Bazley against Temple for masses 1, 1 and 20 and charges −3/4, −1 and 3

In the 3D continuum (ħ = 1), three particles with masses 1, 1 and 20 and charges −3/4, −1 and 3 have
H = p₁²/2 + p₂²/2 + p₃²/40 + 3/(4r₁₂) − 9/(4r₁₃) − 3/r₂₃.
E is the bottom of the spectrum at zero total momentum, with no exchange symmetry imposed.

Final and intermediate bounds are rounded outwards (lower ones down, upper ones up), with the masses around a fixed centre rounded up. Gaps come from the printed bounds.

1. Bazley's projection. Since p₃² = (p₁ + p₂)² = −p₁²/2 + p₂²/3 + (2/3)((3/2)p₁ + p₂)², the kinetic energy is at least that of masses 1.03 and 0.984 around a fixed centre. Without 3/(4r₁₂) the ground state is exp(−2.3175r₁₃ − 2.952r₂₃), at −2.6071875 − 4.428 = −7.0351875, and the next level is 1.955390625 higher. That alone gives E ≥ −7.036. The bare ground state has ⟨r₁₂⟩ = 3/4.635 + 3/5.904 − (3·2.3175² + 7·2.3175·2.952 + 3·2.952²)/(2·5.2695³) ≤ 0.8474, so by Cauchy–Schwarz 3/(4r₁₂) is at least (3/4)/0.8474 times its projector. That lifts this one state and leaves the next level where it is.
E ≥ −7.0351875 + min((3/4)/0.8474, 1.955390625) ≥ −6.151. It also shows that H's second level is at least −5.080.

2. Unscreened exponents. For ψ = exp(−2.14r₁₃ − 2.86r₂₃),
Hψ/ψ = −6.69858 − 0.003/r₁₃ + 0.003/r₂₃ + 3/(4r₁₂) − 0.30602·cos θ, with θ the angle at 3.
1/r₁₃ has mean and standard deviation 2.14, and 1/r₂₃ has 2.86; cos θ has mean 0 and variance 1/3. These are independent. Particle 2's cloud has the potential 1/r − (2.86 + 1/r)e^(−5.72r), and ⟨1/r₁₂²⟩ = ∫k dk/((1 + k²/18.3184)(1 + k²/32.7184))².
⟨1/r₁₂⟩ = 2.14·2.86·(2.14² + 3·2.14·2.86 + 2.86²)/5³ ≈ 1.523754
⟨1/r₁₂²⟩ = 2·6.1204²·12.7592/3.6² − 8·6.1204⁴·ln(2.86/2.14)/3.6³ ≈ 3.979038, so Var(1/r₁₂) ≈ 1.6572
⟨1/(r₁₂r₁₃)⟩ = 2.14²·2.86·7.86/5² ≈ 4.117903, so their covariance is about 0.85707
⟨1/(r₁₂r₂₃)⟩ = 2.86²·2.14·7.14/5² ≈ 4.999241, so their covariance is about 0.64130
⟨cos θ/r₁₂⟩ = 6.1204²/5³ ≈ 0.29967
H's mean is −6.69858 − 0.003·2.14 + 0.003·2.86 + (3/4)·1.523754, between −5.554 and −5.553, so E ≤ −5.553. Its variance, about (0.003·2.14)² + (0.003·2.86)² + 0.30602²/3 + (9/16)·1.6572 − 0.0045·0.85707 + 0.0045·0.64130 − 0.45903·0.29967, is at most 0.8250.
Temple's inequality, mean − variance/(second level − mean), gives E ≥ −5.554 − 0.8250/(5.553 − 5.080) ≥ −7.299.

3. Screened exponents. For ψ = exp(−1.8r₁₃ − 2.7r₂₃),
Hψ/ψ = −5.52825 − 0.36/r₁₃ − 0.165/r₂₃ + 3/(4r₁₂) − 0.243·cos θ.
1/r₁₃ has mean and standard deviation 1.8, and 1/r₂₃ has 2.7.
⟨1/r₁₂⟩ = 1.8·2.7·(1.8² + 3·1.8·2.7 + 2.7²)/4.5³ = 1.3392
⟨1/r₁₂²⟩ = 2·4.86²·10.53/4.05² − 8·4.86⁴·ln(2.7/1.8)/4.05³ ≈ 3.08537, so Var(1/r₁₂) ≈ 1.2919
⟨1/(r₁₂r₁₃)⟩ = 1.8²·2.7·7.2/4.5² = 3.1104, so their covariance is about 0.69984
⟨1/(r₁₂r₂₃)⟩ = 2.7²·1.8·6.3/4.5² = 4.0824, so their covariance is about 0.46656
⟨cos θ/r₁₂⟩ = 4.86²/4.5³ = 0.2592
H's mean is −5.52825 − 0.36·1.8 − 0.165·2.7 + (3/4)·1.3392, between −5.618 and −5.617, so E ≤ −5.617. Its variance, about (0.36·1.8)² + (0.165·2.7)² + 0.243²/3 + (9/16)·1.2919 − 0.54·0.69984 − 0.2475·0.46656 − 0.3645·0.2592, is at most 0.7769.
Temple's inequality gives E ≥ −5.618 − 0.7769/(5.617 − 5.080) ≥ −7.065.

4. Retuned exponents, aimed at Temple's bound. For ψ = exp(−1.93r₁₃ − 2.8r₂₃),
Hψ/ψ = −6.0715725 − 0.2235/r₁₃ − 0.06/r₂₃ + 3/(4r₁₂) − 0.2702·cos θ.
1/r₁₃ has mean and standard deviation 1.93, and 1/r₂₃ has 2.8.
⟨1/r₁₂⟩ = 1.93·2.8·(1.93² + 3·1.93·2.8 + 2.8²)/4.73³ ≈ 1.4184554
⟨1/r₁₂²⟩ = 2·5.404²·11.5649/4.1151² − 8·5.404⁴·ln(2.8/1.93)/4.1151³ ≈ 3.4571176, so Var(1/r₁₂) ≈ 1.4451
⟨1/(r₁₂r₁₃)⟩ = 1.93²·2.8·7.53/4.73² ≈ 3.5103090, so their covariance is about 0.77269
⟨1/(r₁₂r₂₃)⟩ = 2.8²·1.93·6.66/4.73² ≈ 4.5042794, so their covariance is about 0.53260
⟨cos θ/r₁₂⟩ = 5.404²/4.73³ ≈ 0.27596
H's mean is −6.0715725 − 0.2235·1.93 − 0.06·2.8 + (3/4)·1.4184554, between −5.608 and −5.607, so E ≤ −5.607. Its variance, about (0.2235·1.93)² + (0.06·2.8)² + 0.2702²/3 + (9/16)·1.4451 − 0.33525·0.77269 − 0.09·0.53260 − 0.4053·0.27596, is at most 0.6327.
Temple's inequality gives E ≥ −5.608 − 0.6327/(5.607 − 5.080) ≥ −6.809.

Result: −6.151 ≤ E ≤ −5.617. Relative to the trial state's total binding, 5.617, the gaps are 25.3% (no repulsion), 9.5% (Bazley), 29.9% (Temple, unscreened exponents), 25.8% (Temple, screened exponents) and 21.2% (Temple, retuned exponents). A large basis gives −5.639 (uncertified), 0.512 above the lower bound and 0.022 below the upper. By Eckart's inequality, the ground state's weight in exp(−1.8r₁₃ − 2.7r₂₃) is at least (5.617 − 5.080)/(6.151 − 5.080) ≥ 0.50.

Second case. Three particles with masses 1, 1 and 20 and charges −3/4, −1 and 4 have
H = p₁²/2 + p₂²/2 + p₃²/40 + 3/(4r₁₂) − 3/r₁₃ − 4/r₂₃.

1. Bazley's projection. Since p₃² = (p₁ + p₂)² = −p₁²/2 + p₂²/3 + (2/3)((3/2)p₁ + p₂)², the kinetic energy is at least that of masses 1.03 and 0.984 around a fixed centre. Without 3/(4r₁₂) the ground state is exp(−3.09r₁₃ − 3.936r₂₃), at −4.635 − 7.872 = −12.507, and the next level is 3.47625 higher. That alone gives E ≥ −12.507. The bare ground state has ⟨r₁₂⟩ = 3/6.18 + 3/7.872 − (3·3.09² + 7·3.09·3.936 + 3·3.936²)/(2·7.026³) ≤ 0.6356, so by Cauchy–Schwarz 3/(4r₁₂) is at least (3/4)/0.6356 times its projector.
E ≥ −12.507 + min((3/4)/0.6356, 3.47625) ≥ −11.328. It also shows that H's second level is at least −9.031.

2. Unscreened exponents. For ψ = exp(−2.86r₁₃ − 3.81r₂₃),
Hψ/ψ = −11.9152425 + 0.003/r₁₃ + 0.0005/r₂₃ + 3/(4r₁₂) − 0.54483·cos θ, with θ the angle at 3.
1/r₁₃ has mean and standard deviation 2.86, and 1/r₂₃ has 3.81; cos θ has mean 0 and variance 1/3. These are independent. Particle 2's cloud has the potential 1/r − (3.81 + 1/r)e^(−7.62r), and ⟨1/r₁₂²⟩ = ∫k dk/((1 + k²/32.7184)(1 + k²/58.0644))².
⟨1/r₁₂⟩ = 2.86·3.81·(2.86² + 3·2.86·3.81 + 3.81²)/6.67³ ≈ 2.03381
⟨1/r₁₂²⟩ = 2·10.8966²·22.6957/6.3365² − 8·10.8966⁴·ln(3.81/2.86)/6.3365³ ≈ 7.08808, so Var(1/r₁₂) ≈ 2.9517
⟨1/(r₁₂r₁₃)⟩ = 2.86²·3.81·10.48/6.67² ≈ 7.34119, so their covariance is about 1.5245
⟨1/(r₁₂r₂₃)⟩ = 3.81²·2.86·9.53/6.67² ≈ 8.89318, so their covariance is about 1.1444
⟨cos θ/r₁₂⟩ = 10.8966²/6.67³ ≈ 0.40013
H's mean is −11.9152425 + 0.003·2.86 + 0.0005·3.81 + (3/4)·2.03381, between −10.380 and −10.379, so E ≤ −10.379. Its variance, about (0.003·2.86)² + (0.0005·3.81)² + 0.54483²/3 + (9/16)·2.9517 + 0.0045·1.5245 + 0.00075·1.1444 − 0.817245·0.40013, is at most 1.441.
Temple's inequality, mean − variance/(second level − mean), gives E ≥ −10.380 − 1.441/(10.379 − 9.031) ≥ −11.449.

3. Screened exponents. For ψ = exp(−2.5r₁₃ − 3.7r₂₃),
Hψ/ψ = −10.4685 − 0.375/r₁₃ − 0.115/r₂₃ + 3/(4r₁₂) − 0.4625·cos θ.
1/r₁₃ has mean and standard deviation 2.5, and 1/r₂₃ has 3.7.
⟨1/r₁₂⟩ = 2.5·3.7·(2.5² + 3·2.5·3.7 + 3.7²)/6.2³ ≈ 1.850947
⟨1/r₁₂²⟩ = 2·9.25²·19.94/7.44² − 8·9.25⁴·ln(3.7/2.5)/7.44³ ≈ 5.890945, so Var(1/r₁₂) ≈ 2.4649
⟨1/(r₁₂r₁₃)⟩ = 2.5²·3.7·9.9/6.2² ≈ 5.955710, so their covariance is about 1.3283
⟨1/(r₁₂r₂₃)⟩ = 3.7²·2.5·8.7/6.2² ≈ 7.746033, so their covariance is about 0.89753
⟨cos θ/r₁₂⟩ = 9.25²/6.2³ ≈ 0.35901
H's mean is −10.4685 − 0.375·2.5 − 0.115·3.7 + (3/4)·1.850947, between −10.444 and −10.443, so E ≤ −10.443. Its variance, about (0.375·2.5)² + (0.115·3.7)² + 0.4625²/3 + (9/16)·2.4649 − 0.5625·1.3283 − 0.1725·0.89753 − 0.69375·0.35901, is at most 1.367.
Temple's inequality gives E ≥ −10.444 − 1.367/(10.443 − 9.031) ≥ −11.413.

4. Retuned exponents, aimed at Temple's bound. For ψ = exp(−2.7r₁₃ − 3.75r₂₃),
Hψ/ψ = −11.2100625 − 0.165/r₁₃ − 0.0625/r₂₃ + 3/(4r₁₂) − 0.50625·cos θ.
1/r₁₃ has mean and standard deviation 2.7, and 1/r₂₃ has 3.75.
⟨1/r₁₂⟩ = 2.7·3.75·(2.7² + 3·2.7·3.75 + 3.75²)/6.45³ ≈ 1.95181
⟨1/r₁₂²⟩ = 2·10.125²·21.3525/6.7725² − 8·10.125⁴·ln(3.75/2.7)/6.7725³ ≈ 6.53616, so Var(1/r₁₂) ≈ 2.7266
⟨1/(r₁₂r₁₃)⟩ = 2.7²·3.75·10.2/6.45² ≈ 6.70254, so their covariance is about 1.4327
⟨1/(r₁₂r₂₃)⟩ = 3.75²·2.7·9.15/6.45² ≈ 8.35080, so their covariance is about 1.0315
⟨cos θ/r₁₂⟩ = 10.125²/6.45³ ≈ 0.38204
H's mean is −11.2100625 − 0.165·2.7 − 0.0625·3.75 + (3/4)·1.95181, between −10.427 and −10.426, so E ≤ −10.426. Its variance, about (0.165·2.7)² + (0.0625·3.75)² + 0.50625²/3 + (9/16)·2.7266 − 0.2475·1.4327 − 0.09375·1.0315 − 0.759375·0.38204, is at most 1.132.
Temple's inequality gives E ≥ −10.427 − 1.132/(10.426 − 9.031) ≥ −11.239.

Result: −11.239 ≤ E ≤ −10.443. Relative to the trial state's total binding, 10.443, the gaps are 19.8% (no repulsion), 8.5% (Bazley), 9.6% (Temple, unscreened exponents), 9.3% (Temple, screened exponents) and 7.6% (Temple, retuned exponents). A large basis gives −10.464 (uncertified). By Eckart's inequality, the ground state's weight in exp(−2.5r₁₃ − 3.7r₂₃) is at least (10.443 − 9.031)/(11.239 − 9.031) ≥ 0.63.